Bounds on the lowest ²Σ⁺ and ⁴Σ⁺ levels of Li₂He₂⁷⁺ (line with spacings R, 2R/3 and R, R = 1 bohr)

Three electrons move in the continuum around fixed nuclei: Li(1), He(1), Li(2) and He(2) lie on a line in that order, with spacings R, 2R/3 and R, where R = 1. In atomic units Ĥ = h₁ + h₂ + h₃ + 1/r₁₂ + 1/r₁₃ + 1/r₂₃, with h = −∇²/2 − 3/r_Li(1) − 2/r_He(1) − 3/r_Li(2) − 2/r_He(2). Energies omit the nuclear repulsion, 6/0.6667 + 2·6/1 + 4/1.6667 + 9/1.6667 + 6/2.6667 ≈ 31.05. The point group is C∞v, of whose rotations about the z axis only multiples of 45° are used to sort the states. In each of the sectors ²Σ⁺ (totally symmetric) and ⁴Σ⁺, the levels are E₀ ≤ E₁ ≤ …, with each multiplet counted once. Enclose E₀.

Bounds are rounded outwards (lower ones and ρ down, upper ones up). Percentage gaps come from the printed numbers.

The simplest bound unites the centres. With the hydrogen-like g_A = −∇²/2 − 10/r_A, h = (3/10)g_Li(1) + (1/5)g_He(1) + (3/10)g_Li(2) + (1/5)g_He(2), so dropping the repulsion and filling each g's shells gives at least −112.5 for doublets (1s² 2s) and −75 for quartets (1s 2s 2p). The states of h below −2.35 are counted by the eigenvalues above 1 of its Birman–Schwinger kernel. Expanding that in 2024 Sturmians, with a bound on the rest, shows that eigenvalue number 29 is at most 0.987, so there are only 28: 10×σ + 5×π + 3×δ + φ. Gaussian orbitals |i⟩ approximate those, and 3×π + 5×σ + δ more allow for correlation. Bounds on their residuals prove h ≥ Σ eᵢ|i⟩⟨i| − 2.35(1 − P), where P projects on all 41. These are the main ones used below, with their radius about the centre of charge, their mean inverse distance from each kind of centre (which shows where they sit) and their e:

orbital | √⟨r²⟩ | ⟨1/r_Li(1)⟩ | ⟨1/r_He(1)⟩ | ⟨1/r_Li(2)⟩ | ⟨1/r_He(2)⟩ | e
1σ | 0.617 | 0.74 | 1.95 | 2.82 | 0.87 | −11.580
2σ | 1.14 | 2.44 | 1.29 | 1.04 | 0.54 | −9.359
3σ | 1.19 | 1.27 | 1.48 | 1.21 | 1.30 | −7.573
1π | 1.09 | 0.71 | 1.13 | 1.12 | 0.67 | −6.094
4σ | 1.4 | 0.85 | 1.11 | 1.45 | 1.57 | −6.088
5σ | 1.5 | 0.63 | 0.97 | 0.83 | 0.70 | −4.811
1δ | 1.7 | 0.56 | 0.71 | 0.70 | 0.52 | −3.835
1φ | 2.4 | 0.42 | 0.49 | 0.48 | 0.41 | −2.571

Without repulsion a configuration has its bare energy, the sum of its e. Bazley's projection restores part of the repulsion: by Cauchy–Schwarz, 1/r₁₂ is at least the operator that is (Q r₁₂ Q)⁻¹ on a set Q of orbital pairs and 0 elsewhere. One use of it is to split Ĥ into pairs, as half the sum of hᵢ + hⱼ + 2/rᵢⱼ. Each term is then above −19.445 (³Σ⁺) as a triplet and −20.188 (¹Σ⁺) as a singlet. That gives (3/4)(−19.445 − 20.188) ≥ −29.725 for doublets, which have on average 3/2 pairs of each kind, and (3/2)(−19.445) ≥ −29.168 for quartets, whose three pairs are all triplets. With the three projected repulsions kept together, a state with an electron outside P is only known to lie above the other two electrons' bound plus that electron's −2.35. That is a ceiling on the bounds, at −21.558 − 2.35 = −23.908 for doublets and −20.173 − 2.35 = −22.523 for quartets. With all pairs in Q, the sectors with the lowest bounds are:

sector | lowest configuration | bare | configurations | E₀ ≥
²Σ⁺ | (1σ)² 2σ | −11.580 − 11.580 − 9.359 = −32.519 | 2659 | −29.267
²Π | (1σ)² 1π | −11.580 − 11.580 − 6.094 = −29.254 | 3768 | −25.833
²Δ | (1σ)² 1δ | −11.580 − 11.580 − 3.835 = −26.995 | 2847 | −24.147
²Φ | (1σ)² 1φ | −11.580 − 11.580 − 2.571 = −25.731 | 1962 | ceiling
⁴Σ⁺ | 1σ 2σ 3σ | −11.580 − 9.359 − 7.573 = −28.512 | 1109 | −26.185
⁴Π | 1σ 2σ 1π | −11.580 − 9.359 − 6.094 = −27.033 | 1780 | −24.639
⁴Δ | 1σ 2σ 1δ | −11.580 − 9.359 − 3.835 = −24.774 | 1312 | −22.829
⁴Σ⁻ | 1σ (1π)² | −11.580 − 6.094 − 6.094 = −23.768 | 849 | ceiling
⁴Φ | 1σ 2σ 1φ | −11.580 − 9.359 − 2.571 = −23.510 | 905 | ceiling

The next bare energies in ²Σ⁺ are (1σ)² 3σ at −30.733, 1σ (2σ)² at −30.298 and (1σ)² 4σ at −29.248. The next bare energies in ⁴Σ⁺ are 1σ 2σ 4σ at −27.027, 1σ 2σ 5σ at −25.750 and 1σ 3σ 4σ at −25.241. With Q limited to pairs of the lowest orbitals (34 s in all), the ceiling and the first two levels' bounds are:

orbitals | ²Σ⁺ ceiling | E₀ ≥ | E₁ ≥ | ⁴Σ⁺ ceiling | E₀ ≥ | E₁ ≥
2 | −24.108 | −29.610 | −29.332 | −22.591 | −27.815 | −26.330
3 | −24.081 | −29.541 | −27.820 | −22.557 | −26.369 | −26.296
5 | −24.069 | −29.530 | −27.808 | −22.557 | −26.369 | −26.296
7 | −24.019 | −29.434 | −27.564 | −22.541 | −26.284 | −24.883
12 | −24.015 | −29.421 | −27.545 | −22.538 | −26.276 | −24.875
18 | −23.996 | −29.396 | −27.515 | −22.535 | −26.248 | −24.834
28 | −23.992 | −29.387 | −27.502 | −22.533 | −26.236 | −24.813
34 | −23.961 | −29.344 | −27.452 | −22.527 | −26.207 | −24.783
41 | −23.908 | −29.267 | −27.396 | −22.523 | −26.185 | −24.724

For a normalized ψ of K symmetrized correlated Gaussians, λ = ⟨Ĥ⟩ is an upper bound and r = (Ĥ − λ)ψ is the residual. If λ < ρ ≤ E₁, then (Ĥ − E₀)(Ĥ − ρ) ≥ 0, which gives Temple's E₀ ≥ λ − ‖r‖²/(ρ − λ). Even with half its kinetic energy, h is certified to stay above −17.8. So with T the electrons' kinetic energy and any s > 0, Ĥ + c ≥ (T + s)/2 for c = 53.4 + s/2. Dividing the product by Ĥ + c discounts the residual's short wavelengths, and gives the weighted bound E₀ ≥ λ − μ(ρ + c)/(ρ − λ) for a certified μ ≥ 2⟨r|(T + s)⁻¹|r⟩. Both norms are rounded up far enough to cover the rounding of λ.

²Σ⁺ has ρ = −27.396, s = 10 and c = 58.4:

K | λ | ‖r‖² | μ | Temple's bound | weighted bound | seconds
4 | −28.319 | 68.0 | 1.02 | −102.0 | −62.582 | 0.1
8 | −28.807 | 48.2 | 0.410 | −63.0 | −37.816 | 0.3
16 | −28.958 | 34.4 | 0.214 | −51.0 | −33.206 | 0.6
32 | −29.047 | 26.0 | 0.0914 | −44.8 | −30.764 | 1.7
64 | −29.081 | 17.3 | 0.0331 | −39.4 | −29.691 | 7.5
128 | −29.093 | 8.70 | 0.0101 | −34.22 | −29.278 | 23
256 | −29.0970 | 4.56 | 0.00232 | −31.78 | −29.1393 | 96

In the last row ρ − λ = 1.7010, so the weighted bound subtracts 0.00232·31.004/1.7010 ≤ 0.0423.

⁴Σ⁺ has ρ = −24.724, s = 10 and c = 58.4:

K | λ | ‖r‖² | μ | Temple's bound | weighted bound | seconds
4 | −25.322 | 57.6 | 1.07 | −121.7 | −85.579 | 0.09
8 | −25.754 | 46.8 | 0.522 | −71.2 | −42.821 | 0.2
16 | −25.970 | 38.3 | 0.247 | −56.8 | −32.646 | 0.6
32 | −26.071 | 23.2 | 0.0912 | −43.3 | −28.352 | 1.7
64 | −26.107 | 13.8 | 0.0285 | −36.09 | −26.801 | 6.6
128 | −26.118 | 8.71 | 0.00771 | −32.37 | −26.305 | 24
256 | −26.1207 | 3.97 | 0.00162 | −28.97 | −26.1598 | 110

In the last row ρ − λ = 1.3967, so the weighted bound subtracts 0.00162·33.676/1.3967 ≤ 0.0391.

Here are the lower bounds together. In brackets is each one's gap to the best upper bound, relative to the ionization energy (the ion's ground energy, from a separate trial function, less this level's upper bound: −21.435 + 29.097 = 7.662 for ²Σ⁺) and the mean electron repulsion (2.256 for ⁴Σ⁺).

method | ²Σ⁺ | ⁴Σ⁺
united centres | −112.5 (1089%) | −75 (2167%)
bare | −32.519 (45%) | −28.512 (106%)
pairs | −29.725 (8.2%) | −29.168 (135%)
Bazley, 41 orbitals | −29.267 (2.2%) | −26.185 (2.9%)
Temple | −31.78 (35%) | −28.97 (126%)
weighted | −29.1393 (0.55%) | −26.1598 (1.7%)
E₀ ∈ | [−29.1393, −29.0970] | [−26.1598, −26.1207]

⁴Σ⁺ − ²Σ⁺ is in [2.9372, 3.0186], and the first row whose bound on ⁴Σ⁺ proves that order is "bare". Adding 31.05 for the centres puts ²Σ⁺ above 1.910, at least 13.632 above separated ground-state Li⁺ + Li²⁺ + He²⁺ + He²⁺ (at most −(3 − 5/16)² − 9/2 ≤ −11.722, by a screened 1s² trial function). Adding 31.05 for the centres puts ⁴Σ⁺ above 4.890, at least 15.890 above separated ground-state Li²⁺ + Li²⁺ + He⁺ + He²⁺ (−9/2 − 9/2 − 2 = −11). The lowest doublet is ²Σ⁺, as the same methods give ²Π ≥ −25.833, ²Δ ≥ −24.147 and at least −23.908 in every other sector. The lowest quartet is ⁴Σ⁺, as the same methods give ⁴Π ≥ −24.639, ⁴Δ ≥ −22.829 and at least −22.523 in every other sector. The last trial functions have these means, which are not bounds (Σ runs over the electrons or their pairs, and equivalent centres are averaged):

state | kinetic energy | r₁₂ | Σ1/rᵢⱼ | Σ1/r_Li(1) | Σ1/r_He(1) | Σ1/r_Li(2) | Σ1/r_He(2)
²Σ⁺ | 13.098 | 1.28 | 3.179 | 4.215 | 4.814 | 6.173 | 2.292
⁴Σ⁺ | 13.769 | 1.61 | 2.256 | 4.311 | 4.347 | 4.824 | 3.023